Two-electron density-matrix bounds for dimethyl disulfide (CH₃SSCH₃) with C1–H3 at 1.6 Å, (6e, 6o)

The model geometry is C2, with these bond lengths in Å: C1–S1, C2–S2 1.83; S1–S2 2.03; C1–H1, C2–H4 1.08; C1–H2, C2–H6 1.09; C1–H3, C2–H5 1.08. Angles: S2–S1–C1 102°, H1–C1–S1 109°, H2–C1–S1 110°, H3–C1–S1 106°. Dihedrals: C2–S2–S1–C1 90°, S2–S1–C1–H1 56°, H2–C1–S1–S2 −65°, H3–C1–S1–S2 175°. From there C1–H3 is set to 1.6 Å, the pieces moving rigidly. H is the Coulomb Hamiltonian of 6 electrons in the 6 natural orbitals of a singlet CASSCF/6-31G solution, with 22 inner orbitals kept full. This finite model is defined by its integrals in double precision, and its lower bounds say nothing about the continuum.

Orbitals (main atomic weights):
1: σ(C2–H5); C2 2p 48%, H5 1s 41%
2: σ(C1–H1); C1 2p 43%, H1 1s 42%
3: σ(C1–H3); H3 1s 47%, C1 2p 46%
4: σ*(C1–H3); H3 1s 52%, C1 2p 38%
5: σ*(C1–H1); H1 1s 55%, C1 2p 29%
6: σ*(C2–H5); H5 1s 55%, C2 2p 30%

The determinant Φ with occupations |222000⟩ lies at −874.0490 hartree. E is H's lowest singlet eigenvalue, in millihartree (mEh) from there, and −E will be called the correlation energy. How closely does each positivity condition bound E, and what does it forbid?

Energy bounds are rounded outwards (lower ones down, upper ones up). The gaps and percentages that follow come from the printed numbers, and are rounded down where marked ≥.

⟨H⟩ is linear in the one- and two-electron density matrices (the moments), so its minimum under conditions that every state obeys is a lower bound, here certified in interval arithmetic. The minimizing moments are called the optimum. With annihilators a, occupations n = a†a and their total N, ⟨B†B⟩ ≥ 0 for any linear combination B of monomials aa (D), a†a† (Q) or a†a (G). For aaa (T1) or a†aa (T2), the three-electron terms cancel in ⟨B†B + BB†⟩ ≥ 0. The moments are spin-invariant, and obey the sum rules ⟨X(N − 6)⟩ = ⟨XS_z⟩ = 0 for X = 1 or a†a. So the 6 electrons form 6 singlet and 9 triplet pairs, as do the 6 holes. The 372 distinct moments fill blocks of these sizes.
operators | size
D, Q, spin 0 | 21
D, Q, spin 1 | 15
G, spin 0 | 36
G, spin 1 | 36
T1, spin 1/2 | 70
T1, spin 3/2 | 20
T2, spin 1/2 | 216
T2, spin 3/2 | 90

H couples Φ by V = 167 mEh to a function with occupations |220200⟩ that lies Δ = 768 above it, so those two alone reach about Δ/2 − √(V² + Δ²/4) = −35. Full CI (175 singlet functions) gives a state Ψ with the leading weights |222000⟩ 0.942, |220200⟩ 0.039, |022002⟩ 0.0080, |202020⟩ 0.0077, |211110⟩ 0.0019, |200220⟩ 0.00038 and occupations 1.983, 1.981, 1.918, 0.082, 0.019, 0.017. Ψ proves E ≤ −69.3625 and is numerically exact, so a lower bound's gap to that is its own slack. Among cheaper upper bounds, CISD (55 functions) gives −67.1, CISDT (120 functions) gives −67.2 and CISDTQ (165 functions) gives −69.3471.

In the ladder, Pauli caps each spin orbital at one electron. An eigenvalue is the least value of a condition's mean square over B with coefficients of norm 1, and the last column has those below −10⁻⁵ of the next two conditions, at each optimum.
conditions | E ≥ | gap | gap over −E | seconds | eigenvalues
D | −2762 | 2692.6375 | 3882% | 0.04 | Q −2.0, G −6.0
D+Pauli | −1581 | 1511.6375 | 2179% | 0.04 | Q −1.0, G −2.8
DQ | −116.2 | 46.8375 | 68% | 0.06 | G −0.23, T1 −0.084
DG | −71.78 | 2.4175 | 3.5% | 0.09 | Q −0.018, T1 −0.017
DQG | −70.782 | 1.4195 | 2.0% | 0.1 | T1 −0.0022, T2 −0.0038
DQG+T1 | −69.4421 | 0.0796 | 0.11% | 0.2 | T2 −0.0019
DQG+T2 | −69.3652 | 0.0027 | 0.0039% | 1.4 | –
DQG+T1+T2 | −69.3651 | 0.0026 | 0.0037% | 2.2 | –

D alone lets orbital 1 [σ(C2–H5)] hold 3.00 electrons, and Pauli closes 44% of the D gap.

The D+Pauli optimum violates Q, for example on orbital 1 [σ(C2–H5)]. For B = a†₁↑a†₁↓, B†B = (1−n₁↑)(1−n₁↓) = 1 − n₁↑ − n₁↓ + n₁↑n₁↓ has the mean 0.008 in Ψ, but −0.996 in that optimum. In all, Q closes 97% of the D+Pauli gap. Imposing this inequality alone gives E ≥ −831, or 51% of the gain from Q.

The DQ optimum violates G, for example on orbitals 2 [σ(C1–H1)], 3 [σ(C1–H3)], 4 [σ*(C1–H3)] and 5 [σ*(C1–H1)]. Take B₁ = a†₄↑a₃↑, B₂ = a†₃↓a₄↓ and B₃ = a†₂↑a₅↑.
rounded mean of | Ψ | DQ
B₁†B₁ = n₃↑(1−n₄↑) = n₃↑ − n₃↑n₄↑ | 0.959 | 0.962
B₂†B₂ = (1−n₃↓)n₄↓ = n₄↓ − n₃↓n₄↓ | 0.041 | 0.038
B₃†B₃ = (1−n₂↑)n₅↑ = n₅↑ − n₂↑n₅↑ | 0.009 | 0.028
B₁†B₂ = a†₃↑a₄↑a†₃↓a₄↓ = a†₃↑a†₃↓a₄↓a₄↑ | −0.195 | −0.211
B₁†B₃ = a†₃↑a₄↑a†₂↑a₅↑ = −a†₂↑a†₃↑a₅↑a₄↑ | −0.010 | −0.161
B₂†B₃ = a†₄↓a₃↓a†₂↑a₅↑ = −a†₂↑a†₄↓a₅↑a₃↓ | 0.003 | 0.001
For B = B₁ + 2B₂ + 2B₃, the last column gives ⟨B†B⟩ = 0.962 + 4×0.038 + 4×0.028 − 4×0.211 − 4×0.161 + 8×0.001 = −0.254, against 0.363 in Ψ. In all, G closes 97% of the DQ gap. Imposing this 3×3 block alone gives E ≥ −108.2, or 18% of the gain from G. All of G on these 4 orbitals gives E ≥ −74.54, or 92% of that gain.

The DG optimum violates Q, for example on orbitals 2 [σ(C1–H1)], 3 [σ(C1–H3)] and 4 [σ*(C1–H3)]. Take B₁ = a†₄↑a†₄↓, B₂ = a†₃↑a†₃↓ and B₃ = a†₂↑a†₂↓.
rounded mean of | Ψ | DG
B₁†B₁ = (1−n₄↑)(1−n₄↓) = 1 − n₄↑ − n₄↓ + n₄↑n₄↓ | 0.958 | 0.958
B₂†B₂ = (1−n₃↑)(1−n₃↓) = 1 − n₃↑ − n₃↓ + n₃↑n₃↓ | 0.040 | 0.041
B₃†B₃ = (1−n₂↑)(1−n₂↓) = 1 − n₂↑ − n₂↓ + n₂↑n₂↓ | 0.008 | 0.009
B₁†B₂ = a₄↓a₄↑a†₃↑a†₃↓ = a†₃↑a†₃↓a₄↓a₄↑ | −0.195 | −0.198
B₁†B₃ = a₄↓a₄↑a†₂↑a†₂↓ = a†₂↑a†₂↓a₄↓a₄↑ | −0.009 | −0.031
B₂†B₃ = a₃↓a₃↑a†₂↑a†₂↓ = a†₂↑a†₂↓a₃↓a₃↑ | 0.002 | −0.008
For B = B₁ + 4B₂ + 3B₃, the last column gives ⟨B†B⟩ = 0.958 + 16×0.041 + 9×0.009 − 8×0.198 − 6×0.031 − 24×0.008 = −0.267, against 0.104 in Ψ. In all, Q closes 41% of the DG gap. Imposing this 3×3 block alone gives E ≥ −71.253, or 53% of the gain from Q. All of Q on these 3 orbitals gives E ≥ −71.135, or 65% of that gain.

The DQG optimum violates T1, for example on orbitals 2 [σ(C1–H1)], 3 [σ(C1–H3)], 4 [σ*(C1–H3)] and 5 [σ*(C1–H1)]. Take B₁ = a₅↓a₅↑a₃↑ and B₂ = a₅↑a₄↓a₂↑ (braces are anticommutators).
rounded mean of | Ψ | DQG
{B₁†, B₁} = n₃↑n₅↑n₅↓ + (1−n₃↑)(1−n₅↑)(1−n₅↓) = 1 − n₃↑ − n₅↑ − n₅↓ + n₃↑n₅↑ + n₃↑n₅↓ + n₅↑n₅↓ | 0.0474 | 0.0465
{B₂†, B₂} = n₂↑n₄↓n₅↑ + (1−n₂↑)(1−n₄↓)(1−n₅↑) | 0.0005 | −0.0001
{B₁†, B₂} = −[n₅↑ + (1−n₅↑)]a†₃↑a†₅↓a₄↓a₂↑ = −a†₃↑a†₅↓a₄↓a₂↑ | 0.0043 | 0.0063
The last column's −0.0001 for B₂ is already impossible, and the cross term makes it worse. For B = B₁ − 5B₂, ⟨B†B + BB†⟩ = 0.0465 − 25×0.0001 − 10×0.0063 = −0.0190, against 0.0169 in Ψ. In all, T1 closes 94% of the DQG gap. Imposing this 2×2 block alone gives E ≥ −70.672, or 8.2% of the gain from T1. All of T1 on these 4 orbitals gives E ≥ −69.4954, or 96% of that gain.

The DQG optimum violates T2, for example on orbitals 2 [σ(C1–H1)], 3 [σ(C1–H3)], 4 [σ*(C1–H3)] and 5 [σ*(C1–H1)]. Take B₁ = a†₄↓a₅↓a₅↑ and B₂ = a†₃↑a₅↑a₂↑.
rounded mean of | Ψ | DQG
{B₁†, B₁} = (1−n₄↓)n₅↑n₅↓ + n₄↓(1−n₅↑)(1−n₅↓) = n₄↓ − n₄↓n₅↑ − n₄↓n₅↓ + n₅↑n₅↓ | 0.0476 | 0.0468
{B₂†, B₂} = n₂↑(1−n₃↑)n₅↑ + (1−n₂↑)n₃↑(1−n₅↑) | 0.0008 | 0.0000
{B₁†, B₂} = −[n₅↑ + (1−n₅↑)]a†₃↑a†₅↓a₄↓a₂↑ = −a†₃↑a†₅↓a₄↓a₂↑ | 0.0043 | 0.0063
In the last column B₂ has a mean square of about zero, which by Cauchy–Schwarz leaves no room for such a cross term. For B = B₁ − 5B₂, ⟨B†B + BB†⟩ = 0.0468 + 25×0.0000 − 10×0.0063 = −0.0162, against 0.0246 in Ψ. In all, T2 closes 99.8% of the DQG gap. Imposing this 2×2 block alone gives E ≥ −70.708, or 5.2% of the gain from T2. All of T2 on these 4 orbitals gives E ≥ −69.4615, or 93% of that gain.

The DQG+T1 optimum violates T2, for example on orbitals 1 [σ(C2–H5)], 2 [σ(C1–H1)] and 6 [σ*(C2–H5)]. Take B₁ = a†₆↓a₁↓a₁↑, B₂ = n₁↑a₆↑, B₃ = n₂↓a₆↑ and B₄ = n₆↓a₆↑, with {B₁†, B₃} = 0.
rounded mean of | Ψ | DQG+T1
{B₁†, B₁} = n₁↑n₁↓(1−n₆↓) + (1−n₁↑)(1−n₁↓)n₆↓ = n₆↓ + n₁↑n₁↓ − n₁↑n₆↓ − n₁↓n₆↓ | 1.0000 | 1.0000
{B₂†, B₂} = n₁↑n₆↑ + n₁↑(1−n₆↑) | 0.9916 | 0.9916
{B₃†, B₃} = n₂↓n₆↑ + n₂↓(1−n₆↑) | 0.9905 | 0.9905
{B₄†, B₄} = n₆↑n₆↓ + (1−n₆↑)n₆↓ | 0.0084 | 0.0084
{B₁†, B₂} = −a†₁↑a₆↑a₁↑a†₁↑a†₁↓a₆↓ = −a†₁↑a†₁↓a₆↓a₆↑ | 0.0913 | 0.0913
{B₁†, B₄} = a†₁↑a†₁↓a₆↓a†₆↓a₆↓a₆↑ = a†₁↑a†₁↓a₆↓a₆↑ | −0.0913 | −0.0913
{B₂†, B₃} = n₁↑n₂↓n₆↑ + n₁↑n₂↓(1−n₆↑) = n₁↑n₂↓ | 0.9822 | 0.9842
{B₂†, B₄} = n₁↑n₆↑n₆↓ + n₁↑(1−n₆↑)n₆↓ = n₁↑n₆↓ | 0.0000 | 0.0000
{B₃†, B₄} = n₂↓n₆↑n₆↓ + n₂↓(1−n₆↑)n₆↓ = n₂↓n₆↓ | 0.0083 | 0.0062
For B = B₁ − 3B₂ + 3B₃ + 8B₄, the last column gives ⟨B†B + BB†⟩ = 1.0000 + 9×0.9916 + 9×0.9905 + 64×0.0084 − 6×0.0913 − 16×0.0913 − 18×0.9842 − 48×0.0000 + 48×0.0062 = −0.0501, against 0.0867 in Ψ. In all, T2 closes 97% of the DQG+T1 gap. Imposing this 4×4 block alone gives E ≥ −69.4416, or 0.6% of the gain from T2. All of T2 on these 3 orbitals gives E ≥ −69.4414, or 0.9% of that gain.

The optima's moments, here and above, are uncertified. In this selection, n with no arrow counts both spins.
rounded mean of | Ψ | DQG+T1+T2 | DQG+T1 | DQG | DQ
n₁ | 1.983 | 1.983 | 1.983 | 1.983 | 1.984
n₂ | 1.981 | 1.981 | 1.981 | 1.980 | 1.943
n₃ | 1.918 | 1.918 | 1.918 | 1.917 | 1.923
n₄ | 0.082 | 0.082 | 0.082 | 0.083 | 0.077
n₅ | 0.019 | 0.019 | 0.019 | 0.020 | 0.057
n₆ | 0.017 | 0.017 | 0.017 | 0.017 | 0.016
a†₄↑a†₄↓a₃↓a₃↑ | −0.195 | −0.195 | −0.195 | −0.197 | −0.211
a†₆↑a†₆↓a₁↓a₁↑ | −0.091 | −0.091 | −0.091 | −0.091 | −0.117
a†₅↑a†₅↓a₂↓a₂↑ | −0.090 | −0.090 | −0.090 | −0.093 | −0.181

So −69.3651 ≤ E ≤ −69.3625. CISD provably holds at least 67.1/70.782 ≥ 94.7% of the correlation energy by DQG, and 67.1/69.3651 ≥ 96.7% by DQG+T1+T2.